A sum of squares for the XY model in a field on two triangles that share a side

Each site has a spin ½ with Pauli matrices X, Y, Z, and a string is a product of these. Enclose the lowest eigenvalue E₀ of
  (a) H = 2X₁X₂ + 2X₁X₃ + 2X₂X₃ + 2X₂X₄ + 2X₃X₄ + Y₁Y₂ + Y₁Y₃ + Y₂Y₃ + Y₂Y₄ + Y₃Y₄ − 2Z₁ − 2Z₂ − 2Z₃ − 2Z₄
  (b) H = −X₁X₂ − X₁X₃ − X₂X₃ − X₂X₄ − X₃X₄ + Y₁Y₂ + Y₁Y₃ + Y₂Y₃ + Y₂Y₄ + Y₃Y₄ − 4X₁ − 3X₂ − 3X₃ − 4X₄

Bounds are rounded outwards (lower ones down, upper ones up). Unless stated otherwise, percentages come from the rounded numbers as printed.

(a) Giving each term its own lowest eigenvalue, E₀ ≥ −23. The aim is to write the energy as a constant plus squares A†A, whose means cannot be negative. H is unchanged by the site permutations (1 4) and (2 3). Average the ground state over the group that these generate, and write ≃ between operators that then have equal means. Then H ≃ 8X₁X₂ + 2X₂X₃ + 4Y₁Y₂ + Y₂Y₃ − 4Z₁ − 4Z₂. In A†A, two strings with real coefficients leave a cross term only if they commute, and a relative factor i reverses that. Take
  A₁ = 8 + 3X₁X₂ + 3X₁X₃ + 2Y₁Y₃ + Y₂Y₃ − 3Z₁ − 2Z₃ + 2iX₁Y₂ − 2iX₂Y₃
    A₁†A₁ = 108 + 48X₁X₂ + 48X₁X₃ + 32Y₁Y₃ + 16Y₂Y₃ − 48Z₁ − 32Z₃ + 26X₂X₃ − 16Z₂ + 16Y₁Y₂ + 2Z₁Y₂Y₃ ≃ 108 + 96X₁X₂ + 48Y₁Y₂ + 16Y₂Y₃ − 48Z₁ − 48Z₂ + 26X₂X₃ + 2Z₁Y₂Y₃
Let W = A₁†A₁, and compare it with the energy term by term:
operator | coefficient in W | in 12H
X₁X₂ | 96 | 96
X₂X₃ | 26 | 24
Y₁Y₂ | 48 | 48
Y₂Y₃ | 16 | 12
Z₁ | −48 | −48
Z₂ | −48 | −48
Z₁Y₂Y₃ | 2 | 0
1 | 108 | 0
So 12H ≃ W − 108 − 2X₂X₃ − 4Y₂Y₃ − 2Z₁Y₂Y₃. As ⟨W⟩ ≥ 0 and no string's mean exceeds 1 in size, E₀ ≥ (−108 − 2 − 4 − 2)/12 = −29/3 ≥ −9.6667.

For an upper bound, take these blocks side by side (unnormalized, with Z = 1 on ↑):
  2|↑⟩ − |↓⟩ on site 1, with ⟨X₁⟩ = −4/5, ⟨Y₁⟩ = 0, ⟨Z₁⟩ = 3/5
  5|↑↑⟩ + 2|↑↓⟩ + 2|↓↑⟩ + |↓↓⟩ on sites 2 and 3, with ⟨X₂⟩ = ⟨Z₂⟩ = ⟨X₃⟩ = ⟨Z₃⟩ = 12/17, ⟨Y₂⟩ = ⟨Y₃⟩ = 0, ⟨X₂X₃⟩ = 9/17, ⟨Y₂Y₃⟩ = −1/17
  2|↑⟩ − |↓⟩ on site 4, with ⟨X₄⟩ = −4/5, ⟨Y₄⟩ = 0, ⟨Z₄⟩ = 3/5
A term's mean is the product of its parts' means in the blocks. This gives ⟨H⟩ = 2·(−4/5)·(12/17) + 2·(−4/5)·(12/17) + 2·(9/17) + 2·(12/17)·(−4/5) + 2·(12/17)·(−4/5) − 1/17 − 2·(3/5) − 2·(12/17) − 2·(12/17) − 2·(3/5) = −743/85 ≤ −8.7411.

Hence −9.6667 ≤ E₀ ≤ −8.7411, a gap of 11% of the trial energy's depth below the spectrum's mean (at 0). Numerically (uncertified) E₀ ≈ −8.9412, so the lower bound has 78% of the slack.

(b) Term by term, E₀ ≥ −24. Average as before. Then H ≃ −4X₁X₂ − X₂X₃ + 4Y₁Y₂ + Y₂Y₃ − 8X₁ − 6X₂. Take
  A₁ = 4 − 6X₁ + 2X₂ − iZ₁Y₂ − iZ₁Y₃
    A₁†A₁ = 58 − 48X₁ + 16X₂ − 24X₁X₂ + 12Y₁Y₂ + 12Y₁Y₃ + 4Z₁Z₂ + 2Y₂Y₃ ≃ 58 − 48X₁ + 16X₂ − 24X₁X₂ + 24Y₁Y₂ + 4Z₁Z₂ + 2Y₂Y₃
  A₂ = Y₂ + 12Y₃ + 12iZ₃ − iZ₁X₃
    A₂†A₂ = 290 + 24Y₂Y₃ − 288X₃ − 24Z₁Z₃ ≃ 290 + 24Y₂Y₃ − 288X₂ − 24Z₁Z₂
Let W = 6A₁†A₁ + A₂†A₂:
operator | in W | in 36H
X₁X₂ | 6·(−24) = −144 | −144
X₂X₃ | 0 | −36
Y₁Y₂ | 6·24 = 144 | 144
Y₂Y₃ | 6·2 + 24 = 36 | 36
X₁ | 6·(−48) = −288 | −288
X₂ | 6·16 − 288 = −192 | −216
Z₁Z₂ | 6·4 − 24 = 0 | 0
1 | 6·58 + 290 = 638 | 0
So 36H ≃ W − 638 − 36X₂X₃ − 24X₂. Thus E₀ ≥ (−638 − 36 − 24)/36 = −349/18 ≥ −19.3889.

For an upper bound, take these blocks side by side:
  6|↑↑↑⟩ + 5|↑↑↓⟩ + 5|↑↓↑⟩ + 5|↑↓↓⟩ + 5|↓↑↑⟩ + 5|↓↑↓⟩ + 5|↓↓↑⟩ + 6|↓↓↓⟩ on sites 1, 2 and 3, with ⟨X₁⟩ = ⟨X₂⟩ = ⟨X₃⟩ = ⟨X₁X₂⟩ = ⟨X₁X₃⟩ = ⟨X₂X₃⟩ = 110/111, ⟨Y₂⟩ = ⟨Y₃⟩ = 0, ⟨Y₁Y₂⟩ = ⟨Y₁Y₃⟩ = ⟨Y₂Y₃⟩ = −10/111
  |↑⟩ + |↓⟩ on site 4, with ⟨X₄⟩ = 1, ⟨Y₄⟩ = 0
This gives ⟨H⟩ = −110/111 − 110/111 − 110/111 − 110/111 − 110/111 − 10/111 − 10/111 − 10/111 − 4·(110/111) − 3·(110/111) − 3·(110/111) − 4 = −708/37 ≤ −19.1351.

Hence −19.3889 ≤ E₀ ≤ −19.1351, a gap of 1.3% of the trial energy's depth below the spectrum's mean (at 0). Numerically E₀ ≈ −19.2238, so the lower bound has 65% of the slack. Of the unrounded lower bound's slack in the ground state, in shares rounded to add up, the squares in turn hold 62%, 23%, and the leftover terms 15%.